Cutting a C₁₇H₁₃ radical with three hexagons into fragments: lower bounds in the Hubbard model

The molecule is C₁₇H₁₃, with the SMILES [CH2]c1c2ccccc2c(C=C)c2ccccc12. Its 17 carbons, numbered in that order, have one π orbital each, and the 19 bonds are 1–2–…–11, 12–13–14–15–16–17, 2–17, 3–8, 9–12 and 12–17. The Hamiltonian is H = −t Σ hᵢⱼ + U Σ nᵢ↑nᵢ↓, where hᵢⱼ = Σσ (c†ᵢσ cⱼσ + h.c.) hops along a bond. Here t = 1 and U = 12, so energies are in units of t.

We bound E₀, the lowest energy of this finite lattice model with 17 π electrons, using interacting pieces of at most six atoms.

Bounds are rounded outwards (lower ones down, upper ones up). Gaps and percentages come from the printed numbers.

From above, the best determinant found gives −3.135 and a matrix-product state of bond dimension 200 gives E₀ ≤ −4.125, with a hopping energy of −8.06. For a lower bound, put xᵢ = nᵢ − 1 and qᵢ = xᵢ²/2. Since Σxᵢ = 0, the on-site terms equal 12Σqᵢ. If H is cut into pieces, E₀ is at least the sum of their lowest eigenvalues, each taken over all electron numbers N and spins S (Anderson's bound).

Start with the bonds. Each term is shared equally among those of the 19 pieces that contain it. Like pieces share a row.

piece | how many | N, S | energy ≥
−h₁₂ + 12q₁ + 4q₂ | 1 | 2, 0 | −0.47214
−h₂₃ + 4(q₂ + q₃) | 6 | 2, 0 | −0.82843
−h₃₄ + 4q₃ + 6q₄ | 5 | 2, 0 | −0.70157
−h₄₅ + 6(q₄ + q₅) | 6 | 2, 0 | −0.60556
−h₁₀,₁₁ + 6q₁₀ + 12q₁₁ | 1 | 2, 0 | −0.42443

So E₀ ≥ −0.47214 − 6×0.82843 − 5×0.70157 − 6×0.60556 − 0.42443 = −13.00836. The pieces' ground states disagree: ⟨q₂⟩ is 0.026 in {1, 2} but 0.073 in {2, 17} (the symmetry-averaged trial state has 0.024). Moving a little of a term to the piece where it contributes the higher energy raises the sum.

The next table tunes the shares, then adds a free-electron piece that spans the whole graph (its minimum is −Σ|one-electron levels|), and then lets overlapping pieces trade terms Sᵢ·Sⱼ, xᵢxⱼ and longer hops that cancel in the sum. A piece that lies inside a larger one is dropped. A linking piece is a bond that those rings miss, with its neighbours if that makes at most six.

pieces | how many | atoms in each | equal | tuned | free piece | trades | gap/hopping energy | seconds
bonds | 19 | 2 | −13.009 | −12.606 | −12.504 | −12.504 | 104% | 2.5
stars (an atom and its neighbours) | 15 | 3–4 | −6.907 | −5.079 | −5.079 | −5.036 | 11% | 5.4
connected triples | 27 | 3 | −7.762 | −6.186 | −6.186 | −6.129 | 25% | 7.5
hexagons with linking pieces | 5 | 4–6 | −5.446 | −5.119 | −5.119 | −5.039 | 11% | 13
connected sets of four | 46 | 4 | −7.516 | −4.883 | −4.883 | −4.750 | 7.8% | 38
bonds with all their neighbours | 17 | 4–6 | −6.547 | −4.643 | −4.643 | −4.521 | 4.9% | 41

For the bonds with all their neighbours, the three steps remove 79%, 0% and 5% of the equal shares' gap. The connected sets of four end above the hexagons with linking pieces, although the latter have up to six atoms.

Here is a whole certificate on the bonds with all their neighbours, with the shares from the column “tuned” rounded. Copies are images under the symmetry (3↔17, 4↔16, 5↔15, 6↔14, 7↔13, 8↔12). A piece's slack is its mean in the symmetry-averaged trial state less its bound.

piece | copies | N, S | energy ≥ | slack
−0.5h₁₂ − 0.48h₂₃ − 0.26h₂,₁₇ − 0.2h₃₄ − 0.19h₃₈ + 6q₁ + 5.89q₂ + 4.66q₃ + 0.31q₄ + 0.11q₈ − 0.04q₁₇ | 2 | 6, 0 | −0.381 | 0.036
−0.17h₂₃ − 0.44h₃₄ − 0.19h₃₈ − 0.24h₄₅ + 0.12q₂ + 4.47q₃ + 5.61q₄ + 0.18q₅ + 0.15q₈ | 2 | 5, 1/2 | −0.248 | 0.033
−0.09h₂₃ − 0.12h₃₄ − 0.24h₃₈ − 0.13(h₇₈ + h₈₉) − 0.01q₂ + 2.66q₃ + 0.23(q₄ + q₇) + 2.87q₈ + 0.1q₉ | 2 | 6, 0 | −0.165 | 0.028
−0.24h₃₄ − 0.53h₄₅ − 0.27h₅₆ − 0.06q₃ + 5.92q₄ + 6.02q₅ + 0.34q₆ | 2 | 4, 0 | −0.268 | 0.025
−0.24h₃₈ − 0.25(h₆₇ + h₈₉) − 0.51h₇₈ + 0.22q₃ + 0.12q₆ + 5.89q₇ + 5.43q₈ + 0.28q₉ | 2 | 5, 1/2 | −0.309 | 0.043
−0.14h₃₈ − 0.15h₇₈ − 0.28h₈₉ − 0.11h₉,₁₀ − 0.12h₉,₁₂ + 0.09q₃ + 0.29q₇ + 3.3q₈ + 2.97q₉ + 0.15q₁₀ + 0.03q₁₂ | 2 | 6, 0 | −0.186 | 0.036
−0.23h₄₅ − 0.48h₅₆ − 0.27h₆₇ − 0.07q₄ + 5.48q₅ + 5.83q₆ + 0.37q₇ | 2 | 4, 0 | −0.251 | 0.021
−0.25h₅₆ − 0.48h₆₇ − 0.21h₇₈ + 0.32q₅ + 5.71q₆ + 5.22q₇ − 0.06q₈ | 2 | 3, 1/2 or 5, 1/2 | −0.242 | 0.025
−0.22(h₈₉ + h₉,₁₂) − 0.78h₉,₁₀ − h₁₀,₁₁ + 0.17(q₈ + q₁₂) + 5.3q₉ + 11.7q₁₀ + 12q₁₁ | 1 | 5, 1/2 | −0.557 | 0.038

So E₀ ≥ −2×0.381 − 2×0.248 − 2×0.165 − 2×0.268 − 2×0.309 − 2×0.186 − 2×0.251 − 2×0.242 − 0.557 = −4.657. The slacks of all copies add up to 0.532, which is this certificate's gap, and 16% of that lies in the piece on {3, 6, 7, 8, 9} and its image. The best entry in the table of all the cuts gives −4.521 ≤ E₀ ≤ −4.125.